Bounding an observable with 2-RDM conditions: 9 electrons in 6 orbitals of the aminoxyl radical with its N–O bond stretched to 1.70 Å

The aminoxyl radical (H₂NO, SMILES N[O]), with its N–O bond stretched from 1.28 to 1.70 Å. Its heavy atoms lie in the xy plane. We keep 9 electrons in 6 atom-centred combinations of ROHF/6-31G* orbitals of the doublet, and freeze the other 8. They are 1 = s(O), 2 = pz(O), 3 = sp(N→O), 4 = p(O→N), 5 = p(N), 6 = p(O).

H = Σ h_pq E_pq + ½ Σ (pq|rs)(E_pq E_rs − δ_qr E_ps), where E_pq = a_p†a_q + b_p†b_q, and a and b annihilate up and down electrons. Our bounds are for this finite model, defined by these rounded integrals, with h_pq = h_qp, (pq|rs) = (qp|rs) = (rs|pq) and all others zero. Repulsion integrals under 3 were replaced by their mean field. All energies are in millihartree.
h11 = −5625, h22 = −5067, h33 = −3874, h44 = −5289, h55 = −3400, h66 = −5138, h13 = −115, h14 = −343, h15 = −2, h16 = −18, h34 = −136, h35 = −141, h36 = −15, h45 = 5, h46 = −14
(11|11) = 825, (11|22) = 764, (11|33) = 326, (11|44) = 751, (11|55) = 270, (11|66) = 779, (22|22) = 795, (22|33) = 346, (22|44) = 737, (22|55) = 284, (22|66) = 730, (33|33) = 800, (33|44) = 415, (33|55) = 632, (33|66) = 346, (44|44) = 869, (44|55) = 325, (44|66) = 751, (55|55) = 682, (55|66) = 287, (66|66) = 828
(12|12) = 150, (13|13) = 3, (14|14) = 125, (16|16) = 153, (24|24) = 49, (26|26) = 41, (34|34) = 11, (35|35) = 49, (46|46) = 50
(11|13) = 17, (11|14) = −44, (11|34) = −24, (11|35) = 13, (11|45) = −7, (11|56) = −15, (22|13) = 9, (22|14) = 25, (22|34) = −16, (22|35) = 14, (22|45) = −6, (22|56) = −11, (33|13) = −25, (33|14) = 63, (33|15) = −3, (33|16) = 3, (33|35) = 19, (33|56) = 4, (44|13) = 8, (44|14) = 76, (44|34) = −11, (44|35) = 17, (44|45) = −7, (44|46) = 3, (44|56) = −8, (55|13) = −21, (55|14) = 42, (55|15) = −5, (55|16) = 8, (55|34) = −8, (55|35) = 18, (55|36) = 3, (55|45) = 4, (55|46) = 5, (66|13) = 9, (66|14) = 24, (66|34) = −17, (66|35) = 14, (66|45) = −6, (66|46) = 3, (66|56) = −14
(12|23) = 3, (12|24) = 31, (13|14) = −12, (14|34) = 12, (14|35) = 3, (14|56) = 5, (15|16) = −6, (15|35) = −3, (16|35) = 8, (16|45) = 5, (16|46) = 31, (34|56) = 3, (35|36) = 4, (35|46) = 7

We want two-sided bounds on A = m5q6, a charge correlation of p(N) and p(O), in the lowest doublet. Which conditions matter for it? The variational 2-RDM (two-electron reduced density matrix) lower bound, or bootstrap, is a semidefinite program. Its unknowns are the one- and two-body moments (expectation values), and it minimizes ⟨H⟩ under conditions that the true state meets. The moments that it finds, the minimizer, need not be those of any state. They can be taken real, and averaged over spin rotations and the changes of orbitals' signs that leave H unchanged. For an open shell, averaging over rotations makes the program smaller but the bound weaker. We start with the sum rules ⟨N⟩ = 9, ⟨E_pq N⟩ = 9⟨E_pq⟩ and ⟨S²⟩ = ¾, and with ⟨O†O⟩ ≥ 0 for every O that removes two electrons (the P condition), adds two (Q) or moves one (G). To bound A, we minimize ⟨A⟩ or ⟨−A⟩ instead, with the ceiling ⟨H⟩ ≤ −24665.01, which is just above the energy of the trial state. At each step we try further conditions, going on to larger ones, up to a limit, if none gains much. We shortlist them by their results, and from that list keep the cheapest that narrows the range at least half as much as the best. Tables also give the gain in the energy bound.

For orbital 1, say, α1 = a1†a1, β1 = b1†b1, α1′ = 1 − α1, n1 = E11, m1 = 2 − n1, q1 = n1 − 1, S1 is its spin, and s1 projects on single occupation. A configuration lists the number of electrons in each orbital. We compare with a trial state, here the lowest doublet eigenvector, at −24665.017. Its main configurations, with their weights rounded down, are 221121 58.8%, 220221 16.1%, 222021 9.0%, 221112 7.7%, 222012 6.9%, 220212 0.58%. Numbers are computed in floating point unless they are called proved. Proved bounds are rounded outwards. Unproved energies and gains can be off by 1 in their last digit, as we round them so that they add up. Working uses the printed numbers, an expectation value given without working uses the unrounded moments, and a 0 may be a small number rounded.

The trial state has ⟨A⟩ = 0.1550. Adding λA to H, made Hermitian, would change its energy by λ⟨A⟩ − ½χλ² to second order, with χ = 1.89 per hartree. So actual states with a small extra energy g can shift ⟨A⟩ by about √(2χg). P, Q and G bound the energy by −24670.871, which is g = 5.861 below the ceiling, and that suggests a range of ±0.1488. Diagonalizing H + λA for all λ shows that actual doublet states within that g shift it by −0.1159 and +0.1750 at most.

Step 1. The range is 0.0469 to 0.3541, a width of 0.3072. We always look at the end that is further from the trial state's value. Here that is the upper end, the minimizer of ⟨−A⟩. We show a few of the moments, rounded, in units of 10⁻⁴. We mostly pick ones that differ a lot from the trial state's, or that A or a test below depends on.
moment | meaning | trial state | minimizer
m5 | holes in p(N) | 1568 | 3547
s6 | p(O) singly occupied | 8437 | 6448
m5q6 | holes in p(N) times excess electrons in p(O) | 1550 | 3541
q3q4 | excess electrons in sp(N→O) times excess electrons in p(O→N) | −3239 | −3527
q3q6 | excess electrons in sp(N→O) times excess electrons in p(O) | 646 | 1699
E41 | an electron from s(O) to p(O→N) | 337 | 648
E65n6 | an electron from p(N) to p(O), times electrons in p(O) | 3225 | 4082
Against the trial state, the minimizer changes the terms of H that move no electrons by +9.04. Among the others, it saves most on moving an electron from s(O) to p(O→N) (−10.78), then an electron from p(N) to p(O) (−10.59).

In the first two steps we search separately for broken equations ⟨[H, E_pq]⟩ = 0, and may reserve a numbered test for one of them, even if other kinds of test promise more. To find the other numbered tests, we scan thousands of simple inequalities at the minimizer, and pick a few that it breaks, favouring short ones with a large estimated gain. For contrast, we sometimes add one that it meets.

(1) An eigenstate's energy doesn't change to first order when p(O) is rotated into p(N), so ⟨[H, E56]⟩ = 0. We write out the commutator's largest terms, with the moments as plain numbers, and add the others last.
⟨[H, E56]⟩ = ⟨−541 E65n6 + 277 E65 + 52 − 426 E65q4 + 286 E65q3 − 59 m5 − 52 q6 + …⟩ = −541(0.4082) + 277(0.4074) + 52 − 426(−0.0751) + 286(0.0757) − 59(0.3547) − 52(0.3529) + 17.53 ≈ −24.09, which is impossible.

Erdahl's T2 condition is ⟨O†O + OO†⟩ ≥ 0 for any sum O of products of a creator followed by two annihilators. The three-body terms cancel.
(2) This tests the amplitude for moving a pair from p(O→N) to p(O) with the T2 operators u = a6†a3a4, v = b6†a3b4 and w = b4†a3b6, writing (u,v) for ⟨u†v + vu†⟩.
(u,u) = ⟨α3α4α6′ + α3′α4′α6⟩ = ⟨¼ + ¼ q3q4 − ¼ q3q6 − ¼ q4q6 + ⅓ S3·S4 − ⅓ S3·S6 − ⅓ S4·S6⟩ = 2500 + ¼(−3527) − ¼(1699) − ¼(−1596) + ⅓(−4685) − ⅓(−602) − ⅓(564) = 43.5
(v,v) = ⟨α3β4β6′ + α3′β4′β6⟩ = ⟨¼ + ¼ q3q4 − ¼ q3q6 − ¼ q4q6 − ⅓ S3·S4 + ⅓ S3·S6 − ⅓ S4·S6⟩ = 2500 + ¼(−3527) − ¼(1699) − ¼(−1596) − ⅓(−4685) + ⅓(−602) − ⅓(564) = 2765.5
(w,w) = ⟨α3β4′β6 + α3′β4β6′⟩ = ⟨¼ − ¼ q3q4 + ¼ q3q6 − ¼ q4q6 + ⅓ S3·S4 − ⅓ S3·S6 − ⅓ S4·S6⟩ = 2500 − ¼(−3527) + ¼(1699) − ¼(−1596) + ⅓(−4685) − ⅓(−602) − ⅓(564) = 2656.5
(u,v) = ⟨a4†b6†b4a6⟩ = ⟨−⅔ S4·S6⟩ = −⅔(564) = −376
(u,w) = ⟨a6†b6†b4a4⟩ = ⟨½ E64²⟩ = ½(−309) = −154.5
(v,w) = 0
For O = 16u + 2v + w, (O,O) = 256(43.5) + 4(2765.5) + 2656.5 + 64(−376) + 32(−154.5) + 4(0) = −4153.5, which is impossible. The trial state gives 8091.

T1 is like T2, but for products of three annihilators. T2′ extends T2 by letting each of its two squares add its own single annihilators, on any of the same orbitals, to O. Braces limit O to some orbitals. Three sets in braces give the orbitals for each of O's three factors. Doublet or quartet limits O to that spin. We can ask that a few orbitals have a positive reduced density matrix, with only the electron numbers and spins that the other orbitals can complete. Its higher moments are new unknowns, shared with any other condition on those orbitals. The Brillouin conditions are ⟨[H, E_pq]⟩ = 0, which holds in any eigenstate.
A condition's cost is its number of Lagrange multipliers: one for an equation or inequality, and r(r + 1)/2 for each spin block with r rows, which makes 2034 for P, Q and G.
To search for good orbitals for a type of condition, we estimate the gains of many choices for the end that we look at, solve with up to three of the most promising, and list the best for that end. Other candidates may just take the orbitals of a numbered test. In all we solve with 13 conditions, and list 7.
condition | cost | energy gain | least ⟨A⟩ | greatest ⟨A⟩ | width
(1) alone | 1 | 0.000 | 0.0644 | 0.3247 | 0.2603
(2) alone | 1 | 0.557 | 0.0514 | 0.3531 | 0.3017
Brillouin conditions | 15 | 0.000 | 0.0679 | 0.3020 | 0.2341
density matrix of {3,4,5} | 70 | 2.340 | 0.0602 | 0.2968 | 0.2366
T2′ on {2,5} | 81 | 0.003 | 0.0469 | 0.3538 | 0.3069
T2 on {3,5,6}†{3,4}{1,3,4} | 345 | 1.490 | 0.0584 | 0.3309 | 0.2725
doublet T1 on {5,6}{3,4,6}{1,3,4,5} | 435 | 0.924 | 0.0573 | 0.3399 | 0.2826
The Brillouin conditions close 0% of the energy gap, but 24% of the range. We keep (1) alone.

Step 2. We look at the upper end, the minimizer of ⟨−A⟩.
moment | meaning | trial state | minimizer
q3 | excess electrons in sp(N→O) | −38 | 1265
q4 | excess electrons in p(O→N) | 125 | −1087
m5q6 | holes in p(N) times excess electrons in p(O) | 1550 | 3247
E41 | an electron from s(O) to p(O→N) | 337 | 702
E43n4 | an electron from sp(N→O) to p(O→N), times electrons in p(O→N) | 4635 | 3615

(3) An eigenstate's energy doesn't change to first order when sp(N→O) is rotated into p(O→N), so ⟨[H, E43]⟩ = 0.
⟨[H, E43]⟩ = ⟨−477 E43 + 432 E43n4 + 363 E43m3 + 405 E43q6 + 307 E43m5 − 242.5 q3 + 50 E63E46 + …⟩ = −477(0.856) + 432(0.3615) + 363(0.3639) + 405(0.2536) + 307(0.249) − 242.5(0.1265) + 50(−0.5618) + (−41.5) ≈ −41.16, which is impossible.

(4) Let T = S2 + S6, the spin of pz(O) and p(O), and R = S − T. They must couple to spin ½, so T·S = ½(S² + T² − R²) is 0 if T² = 0, and otherwise has these ranges: T² = ¾, −¼ to ¾; T² = 2, −½ to 1. So T² − T·S ≥ 0.
⟨T·R⟩ = ⟨S1·S2 + S2·S3 + S2·S4 + S2·S5 + S1·S6 + S3·S6 + S4·S6 + S5·S6⟩ = 0 + 0 + 0 + 6 + 9 + (−574) + 547 + (−3) = −15
With T·S = T² + T·R, ⟨T² − T·S⟩ = ⟨−T·R⟩ = 15, so it holds. The trial state gives 60.

We solve with 21 conditions, and list 10. From a long list like this one we also drop some at random, but never the best of all for that end.
condition | cost | energy gain | least ⟨A⟩ | greatest ⟨A⟩ | width
(3) alone | 1 | 0.000 | 0.0674 | 0.3054 | 0.2380
Brillouin conditions | 15 | 0.000 | 0.0679 | 0.3020 | 0.2341
(4) for every choice of orbitals | 15 | 0.000 | 0.0644 | 0.3247 | 0.2603
T2′ on {5,6}†{3,4}{3,4} | 139 | 1.267 | 0.0723 | 0.3104 | 0.2381
density matrix of {3,4,5,6} | 297 | 3.760 | 0.0950 | 0.2431 | 0.1481
T2 on {3,4,6} | 423 | 1.176 | 0.0775 | 0.3133 | 0.2358
T1 on {1,3,4}{1,3,4,5}{1,3,4,6} | 583 | 0.809 | 0.0731 | 0.3153 | 0.2422
T1 on {1,3,4,5,6} | 875 | 1.026 | 0.0745 | 0.3115 | 0.2370
T2 on {1,4,5,6}†{3,4}{3,4,5,6} | 1386 | 1.930 | 0.0775 | 0.2929 | 0.2154
T2′ on {3,4,5,6}†{3,4}{3,5,6} | 1588 | 2.656 | 0.0861 | 0.2769 | 0.1908
The Brillouin conditions close 0% of the energy gap, and 10% of the range. We keep the density matrix of {3,4,5,6}.

Step 3. We look at the upper end, the minimizer of ⟨−A⟩.
moment | meaning | trial state | minimizer
q3 | excess electrons in sp(N→O) | −38 | 735
q4 | excess electrons in p(O→N) | 125 | −586
m5q6 | holes in p(N) times excess electrons in p(O) | 1550 | 2431
E41 | an electron from s(O) to p(O→N) | 337 | 533
E65 | an electron from p(N) to p(O) | 3223 | 3668

The stability condition is ⟨[O†, [H, O]]⟩ ≥ 0 for every combination O of the E_pq, which keeps N and S and so can't lower the energy.
We solve with 10 conditions, and list 6.
condition | cost | energy gain | least ⟨A⟩ | greatest ⟨A⟩ | width
Brillouin conditions | 15 | 0.092 | 0.0988 | 0.2296 | 0.1308
T2 on {5,6}†{1,3,4}{1,3,4} | 192 | 0.000 | 0.0950 | 0.2427 | 0.1477
T2′ on {1,3,4}†{1}{5,6} | 274 | 0.000 | 0.0951 | 0.2431 | 0.1480
density matrix of {1,3,4,5} | 297 | 1.379 | 0.1152 | 0.2013 | 0.0861
quartet T2 on {1,3,4,5} | 300 | 0.081 | 0.0961 | 0.2410 | 0.1449
stability condition | 666 | 0.000 | 0.0950 | 0.2431 | 0.1481
We keep the density matrix of {1,3,4,5}.

For comparison, we add whole conditions to P, Q and G in place of ours.
condition | cost | energy gap | width | width with the Brillouin conditions too
all of T1 | 2695 | 4.628 | 0.2738 | 0.2100
all of T2′ | 30201 | 0.619 | 0.0993 | 0.0761

For the member of the multiplet with Sz = S, which S₊ annihilates, instead of the average over rotations, P, Q and G alone would cost 5772 and leave an energy gap of 2.434.

For the conditions that we kept, the Lagrange multipliers write A and −A as constants plus terms with nonnegative expectation values (sum-of-squares certificates, too long to print). Rounding them and the trial state, checking in exact arithmetic and rounding the result outwards proves 0.1152 ≤ ⟨A⟩ ≤ 0.2013.